Inner projections for two particles on a 3-sphere, with Lorentzian repulsion

Two spin-½ fermions on the surface of a 3-sphere in ℝ⁴ have H = −½(∇₁² + ∇₂²) + V, with V = 20/(1 + r²) along the chord r, for unit radius. E is the lowest level of symmetry ³Pᵉ, whose states are functions of r times x₁y₂ − x₂y₁.

Bounds are rounded outwards (lower ones down, upper ones up). Gaps come from the printed numbers.

Write the state as f(r) times the free state with orbital momenta 1 and 1. On f, H = 3 + K + V, and means ⟨…⟩ have the weight r⁴(4 − r²)^(3/2) on [0, 2]. Here Krᵏ = ¼k(k + 8) rᵏ − k(k + 3) rᵏ⁻², so Kr² = −10 + 5r² and Kr³ = −18r + (33/4)r³. Its levels are 0, 5, 12, 21, … ⟨Krᵏ⟩ = 0 and ⟨r⟩ = μ = (4096/945)/π ≈ 1.379680 give ⟨r²⟩ = 2, ⟨r³⟩ = (24/11)μ, ⟨r⁴⟩ = 14/3, ⟨r⁵⟩ = (768/143)μ, ⟨r⁶⟩ = 12, ⟨r⁷⟩ = (2048/143)μ and ⟨r⁸⟩ = 33.

Schwarz's inequality gives V ≥ |g⟩⟨g|/⟨g²/V⟩ for any g. Choosing g = (K − ε)f makes this weaker repulsion solvable: it lifts as many of K's levels above ε as the quadratic form G = ⟨fg⟩ + ⟨g²/V⟩ has negative directions. Try f = 1, with Kf = 0 and 1/V = (1 + r²)/20:
⟨(1 + r²)f²⟩ = ⟨1 + r²⟩ = 1 + 2 = 3.
So G = (3/20)ε² − ε, negative from 0 to 6.667. K's next level is 5, so this proves only E − 3 ≥ 5.

At ε = 6.525, two levels must be lifted:
f = 1 − 0.34r² − 0.064r³
g = −3.125 + 1.152r + 0.5185r² − 0.1104r³
⟨fg⟩ ≈ −0.3326
⟨g²/V⟩ ≈ 0.1125;
f = 1 + 1.2r² + 0.27r³
g = −18.525 − 4.86r − 1.83r² + 0.46575r³
⟨fg⟩ ≈ ⟨−18.525 − 4.86r − 24.06r² − 10.368r³ − 3.5082r⁴ + 0.0648r⁵ + 0.125753r⁶⟩ ≈ −118.9425
⟨g²/V⟩ ≈ ⟨17.1588 + 9.00315r + 21.7298r² + 9.02973r³ + 4.51215r⁴ − 0.0586541r⁵ − 0.0480633r⁶ − 0.0852323r⁷ + 0.0108462r⁸⟩ ≈ 118.9404.
G ≈ [[−0.2201, 0.00123], [0.00123, −0.0021]] is negative definite, so E − 3 ≥ 6.525. Bazley's projection on 1, 2, 4 and 8 of K's eigenfunctions gives 5.000, 6.5235, 6.5251055 and 6.525108817.

Building f from the first n of 1, r², r³, …, with Rayleigh–Ritz in the same, encloses E − 3. Gaps are relative to V's shift of this level, about 6.53.
n | lower | upper | gap | time
2 | 6.5235 | 6.5274 | 0.060% | 10 ms
3 | 6.5251073 | 6.5251096 | 3.5×10⁻⁵% | 50 ms
4 | 6.5251077 | 6.5251092 | 2.3×10⁻⁵% | 20 ms
6 | 6.5251088143 | 6.5251088181 | 5.8×10⁻⁸% | 20 ms
So, with Bazley's lower bound, 9.525108817 ≤ E ≤ 9.5251088181.